Uncertainty principles compared for a Coulomb-plus-linear potential in five dimensions

(a) A particle in five dimensions has H = −∇² + V with V = 4r − 16/r (ħ²/2m = 1). E₀ is its lowest energy. Find which inequalities for the kinetic energy T bound E₀, and how well.
(b) E₀ is its lowest energy with angular momentum ℓ = 1. The rest is as in (a).
(c) E₀ is its lowest energy with angular momentum ℓ = 2. The rest is as in (a).

Bounds are rounded outwards (lower ones down, upper ones up). Gaps and percentages come from the rounded numbers as printed.

(a) The ground state has no node, so work among radial states. Here ∇²ψ = ψ″ + 4ψ′/r, with weight r⁴.

The radial field r^q has divergence (q + 4)r^(q − 1), so Cauchy–Schwarz gives 4T⟨r^(2q)⟩ ≥ (q + 4)²⟨r^(q − 1)⟩². The power means ⟨r^k⟩^(1/k) grow with k.

Hardy, q = −1. T ≥ (9/4)⟨1/r²⟩, so H ≥ U = 4r − 16/r + 9/(4r²), and
  r²(U + 219/8) = 4r³ + 219r²/8 − 16r + 9/4 = 4r(r − 1/4)² + (235/8)(r − 13/47)² + 1/376 ≥ 0
gives E₀ ≥ −219/8 = −27.375.

Coulomb, q = 0. With s = 1/⟨1/r⟩, T ≥ 4/s², while ⟨r⟩ ≥ s and ⟨1/r⟩ = 1/s. So ⟨H⟩ ≥ F = 4s − 16/s + 4/s², and
  s²(F + 113/8) = 4s³ + 113s²/8 − 16s + 4 = (s − 1/2)²(4s + 8) + (81/8)(s − 4/9)² ≥ 0
gives E₀ ≥ −113/8 = −14.125.

Heisenberg, q = 1. With s = √⟨r²⟩, T ≥ 25/(4s²). But ⟨r⟩ ≤ s and ⟨1/r⟩ ≥ 1/s point the wrong way for 4r and −16/r, so the minimum of 4s − 16/s + 25/(4s²), about −7.302, is not shown to be a bound. Numerically it lies above E₀.

Sharing T. A share α holds off the attraction, as αT − 16⟨1/r⟩ ≥ −16/α by q = 0, and the rest uses q = 1/2, with s = ⟨r⟩ and T ≥ 81/(16s²). The best share is near 0.94. For α = 15/16 the rest is at least F = 4s + 81/(256s²), and
  s²(F − 16/5) = 4s³ − 16s²/5 + 81/256 = 4s(s − 1/2)² + (4/5)(s − 5/8)² + 1/256 ≥ 0
gives E₀ ≥ −256/15 + 16/5 = −208/15 > −13.8667.

Upper bound. The mean energy of any trial state is at least E₀. The state ψ = e^(−ar) has ⟨rⁿ⁺¹⟩/⟨rⁿ⟩ = (n + 5)/(2a), and kinetic energy a². So ⟨H⟩ = a² + 10/a − 8a, which has a minimum near a = 4.27, and a = 13/3 gives E₀ ≤ 169/9 + 30/13 − 104/3 = −1589/117 < −13.5811.

A more flexible state does better. Take ψ = (1 + 5r/4)φ with φ = e^(−5r), so that ψ′/φ = −25r/4 − 15/4. Averaging over the normalized φ², ⟨rⁿ⁺¹⟩/⟨rⁿ⟩ = (n + 5)/10, so ⟨1/r⟩ = 5/2, ⟨r⟩ = 1/2, ⟨r²⟩ = 3/10 and ⟨r³⟩ = 21/100. Then
  norm = ⟨25r²/16 + 5r/2 + 1⟩ = 15/32 + 5/4 + 1 = 87/32
  kinetic = ⟨625r²/16 + 375r/8 + 225/16⟩ = 375/32 + 375/16 + 225/16 = 1575/32
  potential = ⟨25r³/4 + 10r² − 21r − 40 − 16/r⟩ = 21/16 + 3 − 21/2 − 40 − 40 = −1379/16
and E₀ ≤ (1575/32 − 1379/16)/(87/32) = −1183/87 < −13.5977.

So −13.8667 ≤ E₀ ≤ −13.5977, a gap of 1.5% of the kinetic energy (18.2). Numerically (uncertified) E₀ ≈ −13.59890. On the same scale the lower bounds −27.3750, −14.1250 and −13.8667 miss it by 76%, 2.9% and 1.5%, and the upper bounds −13.5811 and −13.5977 by 0.098% and 0.0066%.

(b) Writing ψ = rYf(r), with Y a spherical harmonic, makes f a radial function in 7 dimensions, with ∇²f = f″ + 6f′/r and weight r⁶.

The radial field r^q has divergence (q + 6)r^(q − 1), so Cauchy–Schwarz gives 4T⟨r^(2q)⟩ ≥ (q + 6)²⟨r^(q − 1)⟩².

Hardy, q = −1. T ≥ (25/4)⟨1/r²⟩, so H ≥ U = 4r − 16/r + 25/(4r²), and
  r²(U + 22/3) = 4r³ + 22r²/3 − 16r + 25/4 = (r − 2/3)²(4r + 50/9) + (64/9)(r − 35/48)² ≥ 0
gives E₀ ≥ −22/3 > −7.334.

Coulomb, q = 0. With s = 1/⟨1/r⟩, T ≥ 9/s², while ⟨r⟩ ≥ s and ⟨1/r⟩ = 1/s. So ⟨H⟩ ≥ F = 4s − 16/s + 9/s², and
  s²(F + 25/8) = 4s³ + 25s²/8 − 16s + 9 = (s − 1)²(4s + 1) + (81/8)(s − 8/9)² ≥ 0
gives E₀ ≥ −25/8 = −3.125.

Heisenberg, q = 1. With s = √⟨r²⟩, T ≥ 49/(4s²). But ⟨r⟩ ≤ s and ⟨1/r⟩ ≥ 1/s point the wrong way for 4r and −16/r, so the minimum of 4s − 16/s + 49/(4s²), about −0.05029, is not shown to be a bound. Numerically it lies above E₀.

Sharing T. A share α holds off the attraction, as αT − 16⟨1/r⟩ ≥ −64/(9α) by q = 0, and the rest uses q = 1/2, with s = ⟨r⟩ and T ≥ 169/(16s²). The best share is near 0.81. For α = 4/5 the rest is at least F = 4s + 169/(80s²), and
  s²(F − 61/10) = 4s³ − 61s²/10 + 169/80 = (s − 1)²(4s + 11/10) + (4/5)(s − 9/8)² ≥ 0
gives E₀ ≥ −80/9 + 61/10 = −251/90 > −2.789.

Upper bound. Take f = φ = r^(1/3) e^(−11r/3), so that f′/φ = 1/(3r) − 11/3. Averaging over the normalized φ², ⟨rⁿ⁺¹⟩/⟨rⁿ⟩ = (3n + 23)/22, so ⟨1/r²⟩ = 121/85, ⟨1/r⟩ = 11/10 and ⟨r⟩ = 23/22. Then
  kinetic = ⟨121/9 − 22/(9r) + 1/(9r²)⟩ = 121/9 − 121/45 + 121/765 = 2783/255
  potential = ⟨4r − 16/r⟩ = 46/11 − 88/5 = −738/55
and E₀ ≤ 2783/255 − 738/55 = −1405/561 < −2.504.

So −2.789 ≤ E₀ ≤ −2.504, a gap of 2.6% of the kinetic energy (10.9). Numerically (uncertified) E₀ ≈ −2.5152. On the same scale the lower bounds −7.334, −3.125 and −2.789 miss it by 44%, 5.6% and 2.5%, and the upper by 0.10%.

(c) Writing ψ = r²Yf(r), with Y a spherical harmonic, makes f a radial function in 9 dimensions, with ∇²f = f″ + 8f′/r and weight r⁸.

The radial field r^q has divergence (q + 8)r^(q − 1), so Cauchy–Schwarz gives 4T⟨r^(2q)⟩ ≥ (q + 8)²⟨r^(q − 1)⟩².

Hardy, q = −1. T ≥ (49/4)⟨1/r²⟩, so H ≥ U = 4r − 16/r + 49/(4r²), and
  r²(U + 1/8) = 4r³ + r²/8 − 16r + 49/4 = 4r(r − 5/4)² + (81/8)(r − 89/81)² + 17/648 ≥ 0
gives E₀ ≥ −1/8 = −0.125.

Coulomb, q = 0. With s = 1/⟨1/r⟩, T ≥ 16/s², while ⟨r⟩ ≥ s and ⟨1/r⟩ = 1/s. So ⟨H⟩ ≥ F = 4s − 16/s + 16/s², and
  s²(F − 9/4) = 4s³ − 9s²/4 − 16s + 16 = (s − 4/3)²(4s + 23/3) + (3/4)(s − 16/9)² ≥ 0
gives E₀ ≥ 9/4 = 2.25.

Heisenberg, q = 1. With s = √⟨r²⟩, T ≥ 81/(4s²). But ⟨r⟩ ≤ s and ⟨1/r⟩ ≥ 1/s point the wrong way for 4r and −16/r, so the minimum of 4s − 16/s + 81/(4s²), about 4.304, is not shown to be a bound. Numerically it lies above E₀.

Sharing T. A share α holds off the attraction, as αT − 16⟨1/r⟩ ≥ −4/α by q = 0, and the rest uses q = 1/2, with s = ⟨r⟩ and T ≥ 289/(16s²). The best share is near 0.67. For α = 2/3 the rest is at least F = 4s + 289/(48s²), and
  s²(F − 69/8) = 4s³ − 69s²/8 + 289/48 = 4s(s − 3/2)² + (27/8)(s − 4/3)² + 1/48 ≥ 0
gives E₀ ≥ −6 + 69/8 = 21/8 = 2.625.

Upper bound. Take f = φ = r e^(−11r/3), so that f′/φ = 1/r − 11/3. Averaging over the normalized φ², ⟨rⁿ⁺¹⟩/⟨rⁿ⟩ = 3(n + 11)/22, so ⟨1/r²⟩ = 242/405, ⟨1/r⟩ = 11/15 and ⟨r⟩ = 3/2. Then
  kinetic = ⟨121/9 − 22/(3r) + 1/r²⟩ = 121/9 − 242/45 + 242/405 = 3509/405
  potential = ⟨4r − 16/r⟩ = 6 − 176/15 = −86/15
and E₀ ≤ 3509/405 − 86/15 = 1187/405 < 2.931.

So 2.625 ≤ E₀ ≤ 2.931, a gap of 3.4% of the kinetic energy (8.90). Numerically (uncertified) E₀ ≈ 2.9180. On the same scale the lower bounds −0.125, 2.250 and 2.625 miss it by 34%, 7.5% and 3.3%, and the upper by 0.15%.